Choosing moments to bound the energy of the cation of thieno[2,3-b]thiophene in the Hubbard model

The neutral parent is C₆H₄S₂, with the SMILES c1cc2ccsc2s1. Its eight heavy atoms, numbered in that order, have one π orbital each, and the nine bonds are 1–2–…–8, 1–8 and 3–7. The Hamiltonian is H = −t Σ hᵢⱼ + Σ εᵢnᵢ + U Σ nᵢ↑nᵢ↓, where hᵢⱼ = Σσ (c†ᵢσ cⱼσ + h.c.) hops along a bond. Here t = 1 and U = 1, so energies are in units of t. The site energy εᵢ is −1.5 on sulfurs 6 and 8, and 0 elsewhere.

E₀ is the lowest energy of this finite lattice model with nine π electrons. Which of 10 families of constraints raise a lower bound on it most cheaply?

Bounds are rounded outwards (lower ones down, upper ones up). Unless stated otherwise, gaps and percentages come from the printed numbers.

The Hückel levels are −2.869, −2.111, −1.454, −0.591, −0.494, 1.202, 1.374 and 1.943, so nine free electrons leave an open shell, with one in the orbital at −0.494, at a total of −14.54. With the interaction, the best determinant found gives E₀ ≤ −11.8606, and a Lanczos vector of spin 1/2 over 3920 determinants gives E₀ ≤ −11.9517. Their difference, 0.0911, serves as the correlation energy.

A ground state chosen with total Sᶻ = ½ makes the matrix ⟨A†B⟩ positive semidefinite for A, B in any list of operators, and has ⟨A†(Σnᵢ − 9)⟩ = ⟨A†(Sᶻ − ½)⟩ = 0, so the least ⟨H⟩ under these conditions is a lower bound. The first list has 1, cᵢσ, nᵢ, nᵢ↑nᵢ↓, cᵢ↑cᵢ↓, the spins Sᵢ and their adjoints. Averaging over the symmetry (1↔5, 2↔4, 6↔8) leaves 214 unknown moments, and the bound is −13.4092. No state has the optimal moments found. They make atom 3 empty, single and double with probabilities p₀ = 0.000, p₁ = 1.000 and p₂ = 0.000, for which Cauchy–Schwarz limits √(⟨h₂₃⟩² + ⟨h₃₄⟩² + ⟨h₃₇⟩²) to √(8p₁)(√p₀ + √p₂) = 0.00, yet they have √(1.068² + 1.068² + 1.047²) = 1.84.

At atom 3 the equations of motion are
  [c₃↑, H] = −c₂↑ − c₄↑ − c₇↑ + n₃↓c₃↑,
  [n₃↓c₃↑, H] = n₃↓c₃↑ − (n₃↓c₂↑ − S⁻₃c₂↓ + c†₂↓c₃↑c₃↓) − (n₃↓c₄↑ − S⁻₃c₄↓ + c†₄↓c₃↑c₃↓) − (n₃↓c₇↑ − S⁻₃c₇↓ + c†₇↓c₃↑c₃↓).
They suggest some of these 10 candidates, each taken together with adjoints, spin-rotated images and i ↔ j:
- Hubbard operators: nᵢ↓cᵢ↑ on the 8 atoms
- spin-flip hops: c†ᵢ↑cⱼ↓ on the 9 bonds
- triplet pairs: cᵢ↑cⱼ↑ on the 9 bonds
- spin-dressed electrons: Sᶻᵢcⱼ↑ + S⁻ᵢcⱼ↓ on the 9 bonds
- pair-dressed holes: c†ⱼ↓cᵢ↑cᵢ↓ on the 9 bonds
- electron triples: cᵢ↑cᵢ↓cⱼ↑ on the 9 bonds
- distant charge dressings: nᵢcₖ↑ on the 12 pairs i, k two bonds apart
- distant pair dressings: c†ₖ↓cᵢ↑cᵢ↓ on the 12 pairs i, k two bonds apart
- three-site density matrices: ρ ⪰ 0 on the 12 connected triples
- stationarity conditions: ⟨[H, A†B]⟩ = 0, true of any eigenstate, for A and B of the form cᵢ↑ or nᵢ↓cᵢ↑

Each round tries every candidate left. The table gives the share of the remaining gap that it closes, and in brackets the moments that it adds. Of those that close at least 2% and a third of the round's largest share, the best per added moment is kept. A row ends when its family is kept. We stop after six rounds. Figures for sets whose bounds aren't printed use unrounded values.

candidate | round 1 | round 2 | round 3 | round 4 | round 5 | round 6
Hubbard operators | 87% (90)
spin-flip hops | 4% (264) | 0% (244) | 0.3% (220) | 0.2% (151) | <0.1% (151) | 0% (151)
triplet pairs | 1% (97) | 0% (87) | 0% (87) | 0.1% (54) | 0.2% (54) | 0.2% (54)
spin-dressed electrons | 0% (297) | 49% (375)
pair-dressed holes | 41% (258) | 22% (346) | 17% (572) | 30% (412) | 23% (412)
electron triples | 0% (210) | 0% (190) | 0.1% (176) | 1% (100) | 0.3% (100) | 0.2% (100)
distant charge dressings | 17% (430) | 8% (524) | 5% (856) | 10% (753) | 9% (753) | 22% (972)
distant pair dressings | 3% (394) | 16% (514) | 20% (821) | 26% (730) | 20% (730) | 26% (958)
three-site density matrices | 74% (1085) | 30% (1017) | 30% (862)
stationarity conditions | 0% (110) | 2% (81) | 2% (81) | 15% (54)

round | added | moments | largest block | seconds for the kept set | E₀ ≥ | gap/correlation energy
1 | Hubbard operators | 304 | 14 | 0.2 | −12.1434 | 210%
2 | spin-dressed electrons | 679 | 20 | 0.9 | −12.0500 | 108%
3 | three-site density matrices | 1541 | 20 | 9.0 | −12.0202 | 75%
4 | stationarity conditions | 1595 | 20 | 8.6 | −12.0097 | 64%
5 | pair-dressed holes | 2007 | 30 | 9.2 | −11.9963 | 49%
6 | distant pair dressings | 2965 | 42 | 21 | −11.9847 | 36%

The spin-dressed electrons work together with the Hubbard operators: they raise the bound by under 0.001 in round 1, but by 0.0934 in round 2. Once the Hubbard operators are in, the gain from three-site density matrices falls from 1.072 to 0.057. Leaving one family out of the final set multiplies its gap by 3.5 (Hubbard operators), 1.77 (spin-dressed electrons), 1.47 (three-site density matrices), 1.06 (stationarity conditions), 1.41 (pair-dressed holes) and 1.35 (distant pair dressings).

Here are some uncertified moments of the optima found, beside the symmetry-averaged trial state's. Spin correlations are left out where the energy needn't fix them yet.

moment | round 1 | round 2 | round 6 | trial state
⟨n₁⟩ | 0.944 | 0.942 | 0.937 | 0.874
⟨n₂⟩ | 1.006 | 1.012 | 1.015 | 1.112
⟨n₃⟩ | 1.065 | 1.073 | 1.070 | 0.995
⟨n₆⟩ | 1.549 | 1.541 | 1.546 | 1.619
⟨n₇⟩ | 0.936 | 0.937 | 0.935 | 0.794
⟨n₁↑n₁↓⟩ | 0.132 | 0.159 | 0.169 | 0.143
⟨n₂↑n₂↓⟩ | 0.164 | 0.194 | 0.208 | 0.276
⟨n₃↑n₃↓⟩ | 0.221 | 0.249 | 0.253 | 0.215
⟨n₆↑n₆↓⟩ | 0.574 | 0.572 | 0.581 | 0.647
⟨n₇↑n₇↓⟩ | 0.144 | 0.170 | 0.180 | 0.116
⟨h₁₂⟩ | 1.255 | 1.272 | 1.279 | 1.368
⟨h₁₈⟩ | 1.043 | 1.052 | 1.049 | 0.885
⟨h₂₃⟩ | 1.065 | 1.066 | 1.067 | 1.143
⟨h₃₇⟩ | 0.979 | 0.997 | 0.990 | 0.746
⟨h₆₇⟩ | 0.947 | 0.959 | 0.958 | 1.010
⟨S₁·S₂⟩ | – | −0.212 | −0.200 | −0.217
⟨S₁·S₈⟩ | – | −0.146 | −0.126 | −0.081
⟨S₂·S₃⟩ | – | −0.164 | −0.145 | −0.148
⟨S₃·S₇⟩ | – | −0.101 | −0.105 | −0.038

The mean occupations per one-electron orbital, each rounded on its own, are:

level | round 1 | round 2 | round 6 | trial state
−2.869 | 1.996 | 1.995 | 1.994 | 1.991
−2.111 | 1.994 | 1.991 | 1.991 | 1.992
−1.454 | 1.988 | 1.987 | 1.988 | 1.988
−0.591 | 1.409 | 1.422 | 1.434 | 1.985
−0.494 | 1.501 | 1.539 | 1.536 | 1.000
1.202 | 0.057 | 0.033 | 0.030 | 0.019
1.374 | 0.037 | 0.020 | 0.017 | 0.013
1.943 | 0.017 | 0.014 | 0.012 | 0.011

With the multipliers checked in interval arithmetic, the families kept give −11.9847 ≤ E₀ ≤ −11.9517.